A ladder of bounds on the lowest ¹Σ⁺, ³Σ⁺ and ³Π levels of Li₂H⁵⁺ (line, R = 1 bohr)

Two electrons move in the continuum around fixed nuclei: Li(1), Li(2) and H lie on a line in that order, with spacing R, where R = 1. In atomic units Ĥ = h₁ + h₂ + 1/r₁₂, with h = −∇²/2 − 3/r_Li(1) − 3/r_Li(2) − 1/r_H. Energies omit the nuclear repulsion, 3/1 + 9/1 + 3/2 = 13.5. The point group is C∞v, of whose rotations about the z axis only multiples of 45° are used to sort the states. In each of the sectors ¹Σ⁺ (totally symmetric), ³Σ⁺ and ³Π (transforming like x), the levels are E₀ ≤ E₁ ≤ …, with each multiplet counted once. Enclose E₀.

Bounds are rounded outwards (lower ones and ρ down, upper ones up). Percentage gaps come from the printed numbers.

The simplest bound unites the centres. With the hydrogen-like g_A = −∇²/2 − 7/r_A, h = (3/7)g_Li(1) + (3/7)g_Li(2) + (1/7)g_H, so dropping the repulsion and filling each g's shells gives at least −49 for singlets (1s²) and −30.625 for triplets (1s 2s). The states of h below −1.23 are counted by the eigenvalues above 1 of its Birman–Schwinger kernel. Expanding that in 1950 Sturmians, with a bound on the rest, shows that eigenvalue number 30 is at most 0.977, so there are only 29: 9×σ + 6×π + 3×δ + φ. Gaussian orbitals |i⟩ approximate those, and 3×σ + 2×π more allow for correlation. Bounds on their residuals prove h ≥ Σ eᵢ|i⟩⟨i| − 1.23(1 − P), where P projects on all 36. These are the main ones used below, with their radius about the centre of charge, their mean inverse distance from each kind of centre (which shows where they sit) and their e:

orbital | √⟨r²⟩ | ⟨1/r_Li(1)⟩ | ⟨1/r_Li(2)⟩ | ⟨1/r_H⟩ | e
1σ | 0.650 | 1.80 | 2.36 | 0.78 | −8.948
2σ | 0.838 | 2.36 | 1.86 | 0.77 | −7.087
1π | 1.17 | 0.95 | 1.05 | 0.65 | −4.101
3σ | 1.47 | 0.68 | 1.12 | 1.47 | −3.874
4σ | 1.6 | 0.93 | 0.78 | 0.66 | −3.155
5σ | 1.9 | 0.87 | 0.77 | 0.47 | −2.757
2π | 1.7 | 0.75 | 0.74 | 0.66 | −2.692
3π | 2.5 | 0.52 | 0.57 | 0.43 | −2.101

¹Σ⁺ has 12·13/2 (σ⊗σ) + 8·9/2 (π⊗π) + 3·4/2 (δ⊗δ) + 1·2/2 (φ⊗φ) = 121 configurations. ³Σ⁺ has 12·11/2 (σ⊗σ) + 8·7/2 (π⊗π) + 3·2/2 (δ⊗δ) = 97 configurations. ³Π has 12·8 (σ⊗π) + 8·3 (π⊗δ) + 3·1 (δ⊗φ) = 123 configurations. Without repulsion a configuration has its bare energy, the sum of its e. A state with an electron outside P is only known to lie above −8.948 − 1.23 = −10.178, a ceiling on every bound from these orbitals. Bazley's projection restores part of the repulsion: by Cauchy–Schwarz, 1/r₁₂ is at least the operator that is (Q r₁₂ Q)⁻¹ on a set Q of configurations and 0 elsewhere, so that replacement lowers every level.

Alone in Q, a configuration is lifted by 1/⟨r₁₂⟩, which is less than its true ⟨1/r₁₂⟩, while the others stay at their bare energies. The lowest few are:

sector | configuration | bare | ⟨r₁₂⟩ | bare + 1/⟨r₁₂⟩ | ⟨1/r₁₂⟩
¹Σ⁺ | (1σ)² | −8.948 − 8.948 = −17.896 | 0.8261 | −16.69 | 1.62
¹Σ⁺ | 1σ 2σ | −8.948 − 7.087 = −16.035 | 0.7044 | −14.62 | 1.94
¹Σ⁺ | (2σ)² | −7.087 − 7.087 = −14.174 | 0.9935 | −13.17 | 1.49
¹Σ⁺ | 1σ 3σ | −8.948 − 3.874 = −12.822 | 1.500 | −12.16 | 0.948
³Σ⁺ | 1σ 2σ | −8.948 − 7.087 = −16.035 | 1.177 | −15.19 | 0.959
³Σ⁺ | 1σ 3σ | −8.948 − 3.874 = −12.822 | 1.544 | −12.17 | 0.766
³Σ⁺ | 1σ 4σ | −8.948 − 3.155 = −12.103 | 1.605 | −11.48 | 0.727
³Σ⁺ | 1σ 5σ | −8.948 − 2.757 = −11.705 | 1.826 | −11.16 | 0.670
³Π | 1σ 1π | −8.948 − 4.101 = −13.049 | 1.302 | −12.28 | 0.898
³Π | 1σ 2π | −8.948 − 2.692 = −11.640 | 1.683 | −11.05 | 0.704
³Π | 2σ 1π | −7.087 − 4.101 = −11.188 | 1.333 | −10.44 | 0.881
³Π | 1σ 3π | −8.948 − 2.101 = −11.049 | 2.402 | −10.63 | 0.516

With Q made of all configurations of the lowest orbitals (22 s in all), each sector's first two levels are bounded as follows:

orbitals | size of Q in ¹Σ⁺ | E₀ ≥ | E₁ ≥ | size of Q in ³Σ⁺ | E₀ ≥ | E₁ ≥ | size of Q in ³Π | E₀ ≥ | E₁ ≥
1 | 1 | −16.686 | −16.035 | 0 | −16.035 | −12.822 | 0 | −13.049 | −11.640
2 | 3 | −16.623 | −14.601 | 1 | −15.186 | −12.822 | 0 | −13.049 | −11.640
4 | 4 | −16.614 | −14.601 | 1 | −15.186 | −12.822 | 2 | −12.281 | −11.640
5 | 7 | −16.586 | −14.590 | 3 | −15.165 | −12.162 | 3 | −12.275 | −11.640
7 | 16 | −16.574 | −14.540 | 10 | −15.154 | −12.155 | 5 | −12.271 | −11.640
13 | 22 | −16.570 | −14.534 | 13 | −15.153 | −12.153 | 18 | −12.241 | −11.043
18 | 47 | −16.561 | −14.523 | 34 | −15.147 | −12.136 | 36 | −12.239 | −11.038
29 | 73 | −16.557 | −14.513 | 54 | −15.144 | −12.134 | 75 | −12.231 | −11.022
31 | 94 | −16.523 | −14.464 | 73 | −15.126 | −12.113 | 87 | −12.228 | −11.021
36 | 121 | −16.488 | −14.391 | 97 | −15.109 | −12.106 | 123 | −12.203 | −11.003

For a normalized ψ of K symmetrized correlated Gaussians, λ = ⟨Ĥ⟩ is an upper bound and r = (Ĥ − λ)ψ is the residual. If λ < ρ ≤ E₁, then (Ĥ − E₀)(Ĥ − ρ) ≥ 0, which gives Temple's E₀ ≥ λ − ‖r‖²/(ρ − λ). Even with half its kinetic energy, h is certified to stay above −13.8. So with T the electrons' kinetic energy and any s > 0, Ĥ + c ≥ (T + s)/2 for c = 27.6 + s/2. Dividing the product by Ĥ + c discounts the residual's short wavelengths, and gives the weighted bound E₀ ≥ λ − μ(ρ + c)/(ρ − λ) for a certified μ ≥ 2⟨r|(T + s)⁻¹|r⟩. Both norms are rounded up far enough to cover the rounding of λ.

¹Σ⁺ has ρ = −14.391, s = 5 and c = 30.1:

K | λ | ‖r‖² | μ | Temple's bound | weighted bound | seconds
4 | −16.111 | 39.5 | 0.497 | −39.1 | −20.651 | 0.09
8 | −16.314 | 28.7 | 0.184 | −31.3 | −17.818 | 0.2
16 | −16.382 | 16.2 | 0.0452 | −24.52 | −16.739 | 0.4
32 | −16.3996 | 8.76 | 0.00813 | −20.77 | −16.4632 | 0.8
64 | −16.40247 | 3.67 | 0.000960 | −18.23 | −16.40997 | 2.4
128 | −16.402808 | 1.35 | 7.51×10⁻⁵ | −17.074 | −16.403395 | 6.4
256 | −16.4028327 | 0.509 | 6.87×10⁻⁶ | −16.656 | −16.4028864 | 24

In the last row ρ − λ = 2.0118327, so the weighted bound subtracts 6.87×10⁻⁶·15.709/2.0118327 ≤ 0.0000537.

³Σ⁺ has ρ = −12.106, s = 5 and c = 30.1:

K | λ | ‖r‖² | μ | Temple's bound | weighted bound | seconds
4 | −14.866 | 42.5 | 0.392 | −30.3 | −17.422 | 0.1
8 | −15.018 | 29.9 | 0.127 | −25.3 | −15.803 | 0.2
16 | −15.072 | 18.1 | 0.0297 | −21.18 | −15.253 | 0.6
32 | −15.0840 | 7.83 | 0.00540 | −17.72 | −15.1167 | 1.1
64 | −15.08594 | 3.45 | 0.000577 | −16.25 | −15.08943 | 2.4
128 | −15.086137 | 1.38 | 5.24×10⁻⁵ | −15.550 | −15.086454 | 6.6
256 | −15.0861532 | 0.553 | 7.51×10⁻⁶ | −15.272 | −15.0861986 | 27

In the last row ρ − λ = 2.9801532, so the weighted bound subtracts 7.51×10⁻⁶·17.994/2.9801532 ≤ 0.0000454.

³Π has ρ = −11.003, s = 5 and c = 30.1 (its Gaussians also reach ³Φ, which Bazley's bound puts above −10.178):

K | λ | ‖r‖² | μ | Temple's bound | weighted bound | seconds
4 | −12.009 | 21.4 | 0.274 | −33.3 | −17.211 | 0.09
8 | −12.124 | 15.4 | 0.0931 | −25.9 | −13.711 | 0.2
16 | −12.168 | 8.81 | 0.0245 | −19.74 | −12.570 | 0.5
32 | −12.1788 | 4.70 | 0.00513 | −16.18 | −12.2622 | 1.4
64 | −12.1807 | 2.14 | 0.000931 | −14.00 | −12.1958 | 3.9
128 | −12.18090 | 1.02 | 0.000524 | −13.047 | −12.18940 | 7.0
256 | −12.18102 | 0.862 | 0.000246 | −12.913 | −12.18501 | 24

In the last row ρ − λ = 1.17802, so the weighted bound subtracts 0.000246·19.097/1.17802 ≤ 0.00399.

Here are the lower bounds together. In brackets is each one's gap to the best upper bound, relative to the ionization energy (the ion's ground energy, from a separate trial function, less this level's upper bound: −8.944 + 16.402 = 7.458 for ¹Σ⁺, −8.944 + 15.086 = 6.142 for ³Σ⁺, −8.944 + 12.181 = 3.237 for ³Π).

method | ¹Σ⁺ | ³Σ⁺ | ³Π
united centres | −49 (437%) | −30.625 (253%) | −30.625 (570%)
bare | −17.896 (20%) | −16.035 (15%) | −13.049 (27%)
Bazley, one configuration | −16.686 (3.8%) | −15.186 (1.6%) | −12.281 (3.1%)
Bazley, 36 orbitals | −16.488 (1.1%) | −15.109 (0.37%) | −12.203 (0.68%)
Temple | −16.656 (3.4%) | −15.272 (3.0%) | −12.913 (23%)
weighted | −16.4028864 (0.00072%) | −15.0861986 (0.00074%) | −12.18501 (0.12%)
E₀ ∈ | [−16.4028864, −16.4028327] | [−15.0861986, −15.0861532] | [−12.18501, −12.18102]

³Σ⁺ − ¹Σ⁺ is in [1.3166341, 1.3167332], and the first row whose bound on ³Σ⁺ proves that order is "bare". ³Π − ¹Σ⁺ is in [4.2178227, 4.2218664], and the first row whose bound on ³Π proves that order is "bare". Adding 13.5 for the centres puts ¹Σ⁺ above −2.903, at least 6.097 above separated ground-state Li²⁺ + Li²⁺ + H⁺ (−9/2 − 9/2 = −9). Adding 13.5 for the centres puts ³Σ⁺ above −1.587, at least 7.413 above separated ground-state Li²⁺ + Li²⁺ + H⁺. The lowest triplet is ³Σ⁺, as the same methods give ³Π ≥ −12.18501, ³Δ ≥ −10.709 and at least −10.178 in every other sector. The last trial functions have these means, which are not bounds (Σ runs over the electrons, and equivalent centres are averaged):

state | kinetic energy | r₁₂ | 1/r₁₂ | Σ1/r_Li(1) | Σ1/r_Li(2) | Σ1/r_H
¹Σ⁺ | 8.119 | 0.942 | 1.365 | 3.729 | 4.387 | 1.539
³Σ⁺ | 10.341 | 1.22 | 0.924 | 4.112 | 4.150 | 1.567
³Π | 6.377 | 1.41 | 0.828 | 2.710 | 3.280 | 1.414